The kinetic energy of LiNC from density matrices under an energy cap

LiNC is linear, in the order Li–N–C along z. It has Li–N = 1.75 Å and N–C = 1.18 Å. Ĥ is the Coulomb Hamiltonian of 10 electrons (6 more are frozen) in 9 orbitals: 4σ² 5σ² 1π⁴ 6σ² of Hartree–Fock (RHF) in cc-pVDZ, and the span of their 4 most occupied MP2 natural virtuals. Its rounded integrals define a finite-basis problem, not the continuum one. Energies are in mEh, with totals counted from E(RHF) = −99.792 Eh. The Fock levels are 4σ −1140 (58% on N), 5σ −598 (76% on N), 1π −407 (65% on N), 6σ −394 (84% on C), 2π 425 (65% on C), 7σ 716 and 8σ 1209 (56% on C). Percentages are uncertified weights of orbitals on atoms and, below, of vectors in excitations i → a of the RHF determinant (only the largest are listed).

ψ is the lowest of 1436 ¹A₁ states (in C₂v), and A is the kinetic energy, ½Σp² over the 10 active electrons (in Eh). Operators are projected on these states. Enclose ⟨A⟩ in ψ by semidefinite programs over the 570 elements of the one- and two-electron density matrices, given the electron number N, the spin S and an upper bound U on the energy. Bounds are rounded outwards. Widths are taken from the printed bounds; other table entries, intermediate steps and diagnostics use unrounded values.

The one-electron matrix of A has the rounded eigenvalues 0.46, 1.07 (×2), 1.5, 2.04, 2.65 (×2), 3.76, 4.54. Filling the unrounded ones from either end with 5 pairs gives A₋ = 12.2 ≤ A ≤ A₊ = 31.3. Shell by shell, RHF gives 2×2.206 (4σ) + 2×1.865 (5σ) + 4×1.302 (1π) + 2×1.403 (6σ) ≈ 16.16. Every state has ⟨O†O⟩ ≥ 0 for O ~ aa (D), a†a† (Q) and a†a (G), and ⟨O†O + OO†⟩ ≥ 0 for aaa (T1) and a†aa (T2). For O ~ a†a that keep its spin and spatial symmetry, the eigenstate ψ also obeys 12 Brillouin equations ⟨[Ĥ, O]⟩ = 0 (B) and, being the lowest, stability, ⟨[O†, [Ĥ, O]]⟩ ≥ 0 (St). So ⟨A⟩ lies between the extremes of A over all density matrices that pass these tests and have ⟨Ĥ⟩ ≤ U; no gap is needed. With U = −130.44, from full CI, verified dual solutions give these intervals, whose widths are in units of 0.0981, the distance from RHF's 16.1561 to the uncertified true 16.2542:
conditions | largest block | seconds | energy ≥ | ⟨A⟩ | width
D and occupations ≤ 2 | 21 | 0.43 | −5328 | [12.2, 30.0] | 180
DQ | 21 | 0.43 | −1027 | [13.7, 23.7] | 100
DQG | 33 | 1.0 | −148 | [15.7, 16.9] | 12
DQG + B | 33 | 1.0 | −148 | [16.15, 16.47] | 3.3
DQG + T1 + T2 | 245 | 32 | −131.10 | [16.14, 16.37] | 2.3
DQG + T1 + T2 + B | 245 | 34 | −131.10 | [16.229, 16.286] | 0.58

B removes 73% of the DQG width. It cannot raise the energy bound, since the relaxed set is closed under orbital rotations. T1 and T2 take the distance from that bound to U from 17.56 to 0.66, for which a square-root law predicts a width of 1.2×√(0.66/17.56) ≈ 0.23; it is 0.23. Keeping occupations between 0 and 2, DQG + B gives [16.14, 16.50] without D, [16.12, 16.69] without Q and [15.6, 23.3] without G.

On states of this N and S, with the squares O†O sorted by O's spin, the DQG certificates read, with rounded multipliers, A − 15.7 ⪰ 0.0155(U − Ĥ) + squares, whose mean in ψ includes 65% from singlet G, 16% from triplet G and 9.5% from singlet Q; and 16.9 − A ⪰ 0.0171(U − Ĥ) + squares, whose mean in ψ includes 57% from singlet G, 19% from triplet G and 16% from singlet Q. DQG's extreme one-electron density matrices (uncertified) differ most in:
element | of A | at the minimum | in ψ | at the maximum
6σ–7σ | 0.65 | −0.114 | −0.021 | 0.058
5σ–7σ | 0.99 | −0.080 | 0.001 | 0.089
4σ–7σ | 1.06 | −0.083 | −0.010 | 0.059
1π–2π | 0.56 | −0.047 | −0.014 | 0.013
The minimum has |⟨[Ĥ, O]⟩| = 260 for the rotation of 4σ into 7σ, and a violated doublet T2 condition, led by a†(1π) a(5σ) a(2π). The maximum has |⟨[Ĥ, O]⟩| = 250 for the rotation of 4σ into 7σ, and a violated doublet T2 condition, led by a†(1π) a(1π) a(2π).

Looser caps give these intervals, beside the extremes over genuine states under the same cap:
cap U | all ¹A₁ states (uncertified) | DQG | DQG + B | DQG + B + St
none | – | [12.2, 31.3] | [15.9, 30.2] | [16.0, 24.8]
0 (RHF) | [14.8, 17.9] | [14.7, 18.1] | [16.0, 17.1] | [16.0, 17.1]
−120.8 (CISD) | [15.84, 16.68] | [15.6, 17.0] | [16.12, 16.53] | [16.12, 16.53]
−130.44 (full CI) | [16.247, 16.261] | [15.7, 16.9] | [16.15, 16.47] | [16.15, 16.47]

Under the RHF and CISD caps, DQG + B gives a narrower interval than perfect knowledge of which density matrices belong to states would. With no cap, B and St leave 46% of DQG's interval, and B alone 75%. The RHF value, 16.1561, is first excluded by DQG + T1 + T2 + B, and that proves that correlation in this space raises ⟨A⟩ by 0.072 to 0.130 Eh.